A wire network of four cells at flux 1/5 per square

· · · 1 1 · ·
2 3 · 3 1 · ·
4 3 3 3 1 1 1
· · · · · 1 ·

Equal digits mark the unit squares of one cell, and thin wires follow the cells' outlines. With f = 1/5 flux quanta per square, bound the lowest eigenvalue λ of (−i d/ds − a)², where a is the vector potential along a wire and junctions are Kirchhoff. In a superconductor, λ sets the Little–Parks shift of Tc.

Bounds are rounded outwards (lower ones down, upper ones up). Percentages come from the printed bounds.

From the picture's lower left corner, the junctions are at A(1, 3), B(3, 3), C(0, 2), D(1, 2), E(1, 1), F(4, 1). A ring of length P whose flux is δ from an integer costs at least (2πδ/P)². Share out each wire's kinetic energy among rings:

cells enclosed | wires | P | flux | level | share | share×level ≥
1 | BF BF′ | 16 | 7/5 | π²/400 | 1/2 | 0.0123
2 | AC AD CD | 4 | 1/5 | π²/100 | 1/2 | 0.0493
4 | CD CE DE | 4 | 1/5 | π²/100 | 1/2 | 0.0493
1, 3 | AB AD BF′ DE EF | 22 | 12/5 | 4π²/3025 | 1/2 | 0.0065
2, 3, 4 | AB AC BF CE EF | 14 | 7/5 | 4π²/1225 | 1/2 | 0.0161

No wire's shares may exceed 1 in all, and each wire collects share×level from every ring through it. The phase θ is for later.

wire | cells beside it | ℓ | θ = 2πf∫x dy | share used | cost per probability
AB | 3 | 4 | 2π/5 | 1 | 0.0065 + 0.0161 = 0.0226
AC | 2 | 2 | 0 | 1 | 0.0493 + 0.0161 = 0.0654
AD | 2, 3 | 1 | −2π/5 | 1 | 0.0493 + 0.0065 = 0.0558
BF | 1, 3 | 3 | −16π/5 | 1 | 0.0123 + 0.0161 = 0.0284
BF′ | 1 | 13 | −6π | 1 | 0.0123 + 0.0065 = 0.0188
CD | 2, 4 | 1 | 0 | 1 | 0.0493 + 0.0493 = 0.0986
CE | 4 | 2 | 0 | 1 | 0.0493 + 0.0161 = 0.0654
DE | 3, 4 | 1 | −2π/5 | 1 | 0.0493 + 0.0065 = 0.0558
EF | 3 | 3 | 0 | 1 | 0.0065 + 0.0161 = 0.0226

The cheapest wire bounds the whole, so λ ≥ 0.0188, set by BF′. From above, London's trial state has constant modulus. If its phase winds (1, 0, 1, 0) times around the cells, its loop currents 2πj obey Kirchhoff's equations, with lengths as resistances and winding − flux as the source:

16j₁ − 3j₃ = 1 − 7/5
4j₂ − j₃ − j₄ = −1/5
−3j₁ − j₂ + 12j₃ − j₄ = 1 − 1
−j₂ − j₃ + 4j₄ = −1/5

Thus j ≈ (−0.02863, −0.07311, −0.01934, −0.07311), and Σj×(right side) ≈ 0.04070. Times 4π², over the total length 30, this gives λ ≤ 0.05356. The windings (2, 0, 1, 0) give the next-lowest value, 0.06476.

Solving on each wire gives an exact count. The levels below k² number Σ⌊kℓ/π⌋ plus the negative pivots of the Hermitian matrix with diagonal Σ cot kℓ and off-diagonals −Σexp(iθ)/sin kℓ.

Here every kℓ is below π, so only the pivots count.

k | pivots, A to F | count
0.188 | 8.86, 1.22, 9.32, 7.70, 4.40, 0.00049 | 0
0.1881 | 8.85, 1.21, 9.31, 7.70, 4.40, −0.0085 | 1

The count gives 0.035344 ≤ λ ≤ 0.035382. The rings reach 53% of that upper bound, and London's exceeds it by 51%.

The three methods at this and other fields:

flux f | rings' bound, best shares | λ | London's bound | windings
1/20 | 0.0125 | 0.0266 to 0.0267 | 0.0272 | (0, 0, 0, 0)
1/10 | 0.0133 | 0.0300 to 0.0301 | 0.0455 | (1, 0, 1, 0)
1/5 | 0.0196 | 0.035344 to 0.035382 | 0.0536 | (1, 0, 1, 0)
3/10 | 0.0107 | 0.0203 to 0.0204 | 0.0895 | (2, 0, 2, 0)
2/5 | 0.00974 | 0.0227 to 0.0228 | 0.145 | (3, 0, 2, 1)
1/2 | 0.0308 | 0.0410 to 0.0411 | 0.173 | (4, 0, 2, 1)